A ring of 14 squares around 1/6 of a flux quantum

A B C D E
F ○ ○ ○ G
H ○ I J K
L M N · ·

A flux f = 1/6 threads the hole ○, and the lettered unit squares are field-free, with Neumann walls. Bound the lowest eigenvalue λ₁ of the continuum magnetic Laplacian.

Bounds, including those on the difference between two levels, are rounded outwards (lower ones down, upper ones up). Gaps and that difference come from the printed bounds.

For an upper bound, let ψ have constant modulus, and let its phase change only across the strips from the hole to the outside: B, C, D, F, G, H, J and M of length 1; IN of length 2; IJK of length 3. They cross at right angles in I and J, and add like resistors, to Σ1/length = 53/6, so λ₁ ≤ (π/3)²/(14×53/6) ≤ 0.00887.

From below, split ψ into its means on the squares and a remainder, which costs at least π². That gives 1/λ₁ ≤ 1/a + 1/π², where a is the lowest level of the squares' graph Laplacian, with the phase π/3 on LM. Less 0.00559, that matrix has these Gaussian pivots:

square | neighbours | diagonal | pivot
A | B F | 1.99441 | 1.994
B | A C | 1.99441 | 1.493
C | B D | 1.99441 | 1.325
D | C E | 1.99441 | 1.239
E | D G | 1.99441 | 1.188
F | A H | 1.99441 | 1.152
G | E K | 1.99441 | 1.127
H | F L | 1.99441 | 1.107
I | J N | 1.99441 | 1.994
J | I K | 1.99441 | 1.493
K | G J | 1.99441 | 0.421
L | H M | 1.99441 | 1.057
M | L N | 1.99441 | 1.048
N | I M | 1.99441 | 3.4×10⁻⁵

All 14 are positive, so a > 0.00559 and λ₁ ≥ 0.00558. On Crouzeix–Raviart triangles of diameter h:

h | edges | Liu's bound | linear Ritz | gap/Ritz | time
1 | 98 | 0.00626 | 0.00767 | 18% | 10 ms
1/2 | 364 | 0.00659 | 0.00716 | 8.0% | 20 ms
1/4 | 1400 | 0.00673 | 0.00697 | 3.4% | 40 ms
1/8 | 5488 | 0.006801 | 0.006890 | 1.3% | 0.2 s

Given Liu's bound on a higher level, Lehmann–Goerisch with quartic elements encloses two.

f | graph bound | given | λ₁ | λ₂ | strips' bound
1/16 | 0.000785 | λ₃ ≥ 0.27 | 0.0009628 to 0.0009630 | 0.2145 to 0.2147 | 3π²/23744 ≤ 0.00125
1/8 | 0.00313 | λ₃ ≥ 0.302 | 0.003850 to 0.003851 | 0.1872 to 0.1874 | 3π²/5936 ≤ 0.00499
1/6 | 0.00558 | λ₃ ≥ 0.324 | 0.006844 to 0.006845 | 0.1700 to 0.1701 | π²/1113 ≤ 0.00887
1/4 | 0.0124 | λ₃ ≥ 0.371 | 0.01538 to 0.01539 | 0.1380 to 0.1381 | 3π²/1484 ≤ 0.0200
3/8 | 0.0281 | λ₃ ≥ 0.445 | 0.03454 to 0.03455 | 0.09623 to 0.09624 | 27π²/5936 ≤ 0.0449
7/16 | 0.0382 | λ₃ ≥ 0.482 | 0.04684 to 0.04685 | 0.07825 to 0.07826 | 21π²/3392 ≤ 0.0612
1/2 | 0.0498 | λ₃ ≥ 0.505 | 0.05822 to 0.05824 | 0.06497 to 0.06498 | 3π²/371 ≤ 0.0799

At f = 1/2 they avoid crossing by 0.00673 to 0.00676, and the lower quartic state has these probabilities, in percent and uncertified:

 0.9  0.1  0.7  3.1  5.8
 2.8    ○    ○    ○  8.6
 6.1    ○ 13.7 12.8 11.3
 9.2 11.5 13.4    ·    ·